Free energy of the spin-½ XY antiferromagnet in a field on the stacked honeycomb lattice at T = 4

The infinite stacked honeycomb lattice has sites A and B in each cell (x,y,z). The bonds are A–A(0,0,1), A–B, A–B(−1,0,0), A–B(0,−1,0), B–B(0,0,1) and their translates, where a bare letter means cell 0. Each site has Pauli matrices X, Y, Z, and H is the sum of XᵢXⱼ + YᵢYⱼ over bonds and −2 Zᵢ over sites. Bound f = −T ln tr e^(−H/T) per site.

Bounds are rounded outwards (lower ones down, upper ones up). Gaps and their scale Δ come from the printed numbers, and Δ is rounded up.

Cover the lattice with copies of a tile of N sites. The product of their Gibbs states gives Nf ≤ −T ln tr e^(−H_tile/T) + ⟨cut bonds⟩ (Gibbs–Bogoliubov). For a lower bound, put bonds related by H's symmetries in one class, and divide each coupling in the tile by the share of its class that the tiles keep. H is then the mean of that tiling's symmetric images, and as f is concave in H, Nf is at least the scaled tile's free energy.

The tile 1 = A, 2 = B has these levels, with Sᶻ = ΣZᵢ/2.
Sᶻ = 0: on ↑↓, ↓↑, [0, 2; 2, 0] gives −2, 2
Sᶻ = ±1: 0
These are without the field, which adds −4 Sᶻ.
The trace is e^(1) + e^(1/2) + e^(−1/2) + e^(−1) ≈ 5.3414, and the cut bonds average zero, so f ≤ −3.3509. It lacks a class of bond, and so gives no lower bound.

The tile 1 = A(0,0,−1), 2 = B(0,0,−1), 3 = A, 4 = B, repeated by (1,0,0), (0,1,0) and (0,0,2), has these levels.
Sᶻ = 0: on ↑↑↓↓, ↑↓↑↓, ↑↓↓↑, ↓↑↑↓, ↓↑↓↑, ↓↓↑↑, [0, 0, 2, 2, 0, 0; 0, 0, 2, 2, 0, 0; 2, 2, 0, 0, 2, 2; 2, 2, 0, 0, 2, 2; 0, 0, 2, 2, 0, 0; 0, 0, 2, 2, 0, 0] gives −4√2, 0 (×4), 4√2
Sᶻ = ±1: on ↑↑↑↓, ↑↑↓↑, ↑↓↑↑, ↓↑↑↑, [0, 2, 2, 0; 2, 0, 0, 2; 2, 0, 0, 2; 0, 2, 2, 0] gives −4, 0 (×2), 4
Sᶻ = ±2: 0
These are without the field, which adds −4 Sᶻ.
The trace is 2e^(2) + e^(1.4142) + 2e^(1) + 6 + 2e^(−1) + e^(−1.414) + 2e^(−2) ≈ 31.577, so f ≤ −3.4524. Scaling 1–2, 3–4 by 3 and 1–3, 2–4 by 2 makes the trace e^(3.61) + e^(7/2) + e^(2) + 2e^(3/2) + e^(1/2) + … ≈ 93.16, so f ≥ −4.5344.

The tile 1 = A(0,0,−1), 2 = B(0,0,−1), 3 = A, 4 = B, 5 = A(0,0,1), 6 = B(0,0,1), repeated by (1,0,0), (0,1,0) and (0,0,3), has these levels.
Sᶻ = 0: −9.069, −2 − 2√2, −4.301, −2√3 (×2), −3.354, −2 (×2), 2 − 2√2, −0.122, 0.122, −2 + 2√2, 2 (×2), 3.354, 2√3 (×2), 4.301, 2 + 2√2, 9.069
Sᶻ = ±1: the characteristic polynomial has the factor E⁴ − 72E² + 640, and the levels are −7.849, −2√6, −3.223, −2√2 (×2), 0 (×5), 2√2 (×2), 3.223, 2√6, 7.849
Sᶻ = ±2: on ↑↑↑↑↑↓, ↑↑↑↑↓↑, ↑↑↑↓↑↑, ↑↑↓↑↑↑, ↑↓↑↑↑↑, ↓↑↑↑↑↑, [0, 2, 2, 0, 0, 0; 2, 0, 0, 2, 0, 0; 2, 0, 0, 2, 2, 0; 0, 2, 2, 0, 0, 2; 0, 0, 2, 0, 0, 2; 0, 0, 0, 2, 2, 0] gives −2 − 2√2, −2, 2 − 2√2, −2 + 2√2, 2, 2 + 2√2
Sᶻ = ±3: 0
These are without the field, which adds −4 Sᶻ.
With them unrounded, the trace is e^(3.21) + e^(3) + e^(2.96) + e^(5/2) + e^(2.27) + … ≈ 186.54, so f ≤ −3.4857. Scaling 1–2, 3–4, 5–6 by 3 and 1–3, 2–4, 3–5, 4–6 by 3/2 makes the trace e^(5.29) + e^(5.20) + e^(4.56) + e^(4.18) + e^(7/2) + … ≈ 772.8, so f ≥ −4.4334.

These are the bounds from the most compact tiles found, with times that leave out that search.
N | bonds kept | f ≥ | f ≤ | time
2 | 1 of 5 | – | −3.3509 | <0.01 s
4 | 4 of 10 | −4.5344 | −3.4524 | <0.01 s
6 | 7 of 15 | −4.4334 | −3.4857 | 0.02 s
8 | 10 of 20 | −4.2550 | −3.5024 | 0.04 s
10 | 13 of 25 | −4.2221 | −3.5122 | 0.2 s
12 | 18 of 30 | −4.1167 | −3.5526 | 3 s

Now order the sites by z, then y, then x, then letter. Give each a shield, a few earlier sites, and let h be its bonds to earlier sites plus its field. By strong subadditivity, f is at least the mean over sites of ⟨h⟩ − T[S(site and shield) − S(shield)]. Each term alone is at least −T ln λmax(R), where R is e^(−h/T) traced over the site.
A has the earlier neighbours B(−1,0,0), B(0,−1,0), A(0,0,−1), and R has eigenvalues 2.367 (×2), 2.410 (×2), 2.604, 2.737, 3.213, 3.259. Its shield then grows by B(0,0,−1), B(1,−1,0).
B has the earlier neighbours A, B(0,0,−1), and R has eigenvalues 2.255, 2.483, 2.570, 2.798. Its shield then grows by B(1,−1,0), A(0,1,−1), A(1,0,−1).
So −2 ln(3.259 × 2.798) gives f ≥ −4.43. The Markov entropy decomposition instead minimizes that mean over density matrices that agree wherever their images under H's symmetries overlap, with shields grown to k sites. Its gap to the best tiling's f ≤ −3.5526 is given relative to Δ = 1.07, the most that the best lower bound lets f lie below −T ln 2.
k | unknown averages | f ≥ | gap/Δ | time
2 | 27 | −4.0912 | 50% | 0.2 s
3 | 54 | −4.0010 | 42% | 0.3 s
4 | 185 | −3.8723 | 30% | 1 s
5 | 855 | −3.8399 | 27% | 6 s

These are some uncertified averages in the density matrices that attain those bounds, with a dash where none of them holds the sites.
average | k = 2 | k = 3 | k = 5
⟨XX⟩ on A, A(0,0,1) | −0.330 | −0.320 | −0.269
⟨XX⟩ on A, B | −0.331 | −0.304 | −0.264
⟨Z⟩ on A | 0.320 | 0.330 | 0.349
⟨XX⟩ on B(−1,0,0), B(0,−1,0) | 0.499 | 0.279 | 0.193
⟨XX⟩ on B(−1,0,0), A(0,0,−1) | 0.504 | 0.433 | 0.210
⟨XX⟩ on A, B(1,−1,0) | – | −0.480 | −0.176
⟨XX⟩ on B(0,0,−1), B(1,−1,0) | – | −0.457 | −0.337

With translations as the only lattice symmetry, k = 4 gives −3.9198. For comparison, the high-temperature series −T ln 2 − (9/2)T⁻¹ + (145/12)T⁻³ is no bound. It is set beside the bounds on f here.
T | k = 4 ≥ | tiles ≤ | series
16 | −11.373 | −11.307 | −11.369
8 | −6.110 | −5.968 | −6.084
4 | −3.873 | −3.552 | −3.709
2 | −3.265 | −2.640 | −2.126
1 | −3.236 | −2.379 | 6.890